Bosons with pair hopping on the zigzag chain at filling 1

Each site of the infinite zigzag chain (short bonds join i to i + 1, and long bonds i to i + 2) holds any number of bosons, n = b†b. A site has 2 short bonds and 2 long bonds.
H = −Σ_short K_ij − ¼ Σ_long K_ij + Σ u_i, with K_ij = b_i†b_j + ½b_i†²b_j² + h.c. and u = 4n(n − 1).
Bound e, the lowest energy per site at mean density ⟨n⟩ = 1.

Bounds and percentage ranges are rounded outwards (lower ends down, upper ends up). Gaps and other percentages come from the printed numbers.

Anderson's bound writes H as a sum of overlapping cluster Hamiltonians h, each at least its lowest level. Single bonds need no chemical potential here. Each h conserves N = Σ n, so small N can be diagonalized (levels at or near the minimum are rounded down, to certified floors). For the tail of large N, h is bounded by a sum of one-site floors, since K_ij ≤ κ_i + κ_j with κ = ½n + ½n².
A short bond has h = −K₁₂ + 0.4(u₁ + u₂). On |1, 1⟩, |2, 0⟩ (symmetrized) it is [0, −2; −2, 2.2]. For N = 0…2 the lowest levels are 0, −1, −1.1826. For whole n the floor is 1.1n² − 2.1n ≥ n − 2 on each end, so h ≥ N − 4, which is at least −1 from N = 3 on.
A long bond has 1/4 times the h of a short bond.
So e ≥ −1.1826 − 0.2957 ≥ −1.479.

For the star of bonds around a site, let h be 0.6u − 1.21n at the centre, plus the mean of 0.35u − 0.45n − K over its 2 short neighbours, plus the mean of 0.05u + 0.01n − 0.25K over its 2 long neighbours. For N = 0…8 the lowest levels are 0, −1.595, −2.218, −2.535, −2.628, −2.6591, −2.606, −2.48, −2.281, and none is below −2.008 from there to N = 17. For whole n the floor is 1.775n² − 4.235n ≥ 0.3n − 2.76 on the centre, 0.45n² − 1.175n ≥ 0.3n − 1.15 on each of 2 tips and 0.0375n² − 0.1575n ≥ 0.3n − 1.395 on each of 2 tips, so h ≥ 0.3N − 7.85, which is at least −2.45 from N = 18 on. The stars add up to H with u replaced by u − 1.65n, so e ≥ 1.65 − 2.6591 ≥ −1.010.

Trial states bound e from above. The best Gutzwiller product of one-site states that was found has probabilities P(0), P(1), … ≈ 0.188, 0.643, 0.151, 0.017, 0.001, <0.001, … with |⟨b⟩| = 0.89. From its unrounded amplitudes, on-site energy 1.673 and hopping −2.329 give e ≤ −0.656. Products of clusters of 2 sites, holding 1/2 of the short bonds, give −0.711. Matrix-product states of bond dimension 2, 4, 8 and 12 give −0.810, −0.864, −0.872 and −0.873.

In the table, a cluster's bonds first have equal weights within a class, each with its share of its ends. Then each u, n and bond gets its own weight. The chemical potential is optimized for every entry. Sectors up to the listed N (lower for a row's smaller clusters) are certified one by one, on symmetric states, which hold the lowest level by Perron–Frobenius. A double star is a bond and every bond that touches it. A star's rim is the bonds among its tips. 'With all neighbours' adds every adjacent site, and all bonds among them. An asterisk means that the tail's floor is reached, so a higher N could do better. Gaps from the reweighted bounds to −0.873 are relative to T = 2.24, the size of the hopping energy in the matrix-product state.
clusters | sites | N ≤ | states in the largest sector | e ≥ (equal) | e ≥ (reweighted) | gap | seconds
bonds | 2, 2 | 24 | 13 | −1.479 | −1.479 | 27% | 0.2
triangles | 3 | 6 | 16 | −1.199 | −1.196 | 14% | 0.1
two triangles on one bond | 4 | 8 | 85 | −1.079 | −1.062 | 8.4% | 0.2
stars | 5 | 19 | 2640 | −1.033 | −1.010 | 6.1% | 3
stars with their rims | 5 | 11 | 693 | −1.021 | −0.996 | 5.5% | 0.8
6 consecutive sites | 6 | 17 | 13167 | −0.989 | −0.959 | 3.8% | 7
double stars | 6, 7 | 19 | 88660 | −0.977 | −0.940 | 3.0% | 94
triangles with all neighbours | 7 | 19 | 88660 | −0.968 | −0.937 | 2.9% | 73
bonds with all neighbours | 6, 7 | 19 | 88660 | −0.978 | −0.937 | 2.9% | 68
8 consecutive sites | 8 | 17 | 173052 | −0.954 | −0.924* | 2.3% | 150

For the 8 consecutive sites, leaving the weights of n, of u or of the bonds unoptimized gives −0.940, −0.952 or −0.951. With all weights free, also making equivalent sites agree on every P(n) up to n = 4 is inconclusive, as that search ended with a weaker bound. Thus −0.924 ≤ e ≤ −0.873, and the Gutzwiller bound is too high by 9.6% to 12% of T.

With the hopping scaled by s, using reweighted stars with their rims:
s | e ≥ | Gutzwiller e ≤ | its largest |⟨b⟩|
1/4 | −0.038 | 0.000 | 0
1/2 | −0.181 | 0.000 | 0
3/4 | −0.492 | −0.168 | 0.73
5/4 | −1.635 | −1.301 | 0.94
As e is concave in s, the true hopping energy at s = 1 is at least (−1.635 + 0.873)/0.25 = −3.048 and at most (−0.873 + 0.492)/0.25 = −1.524.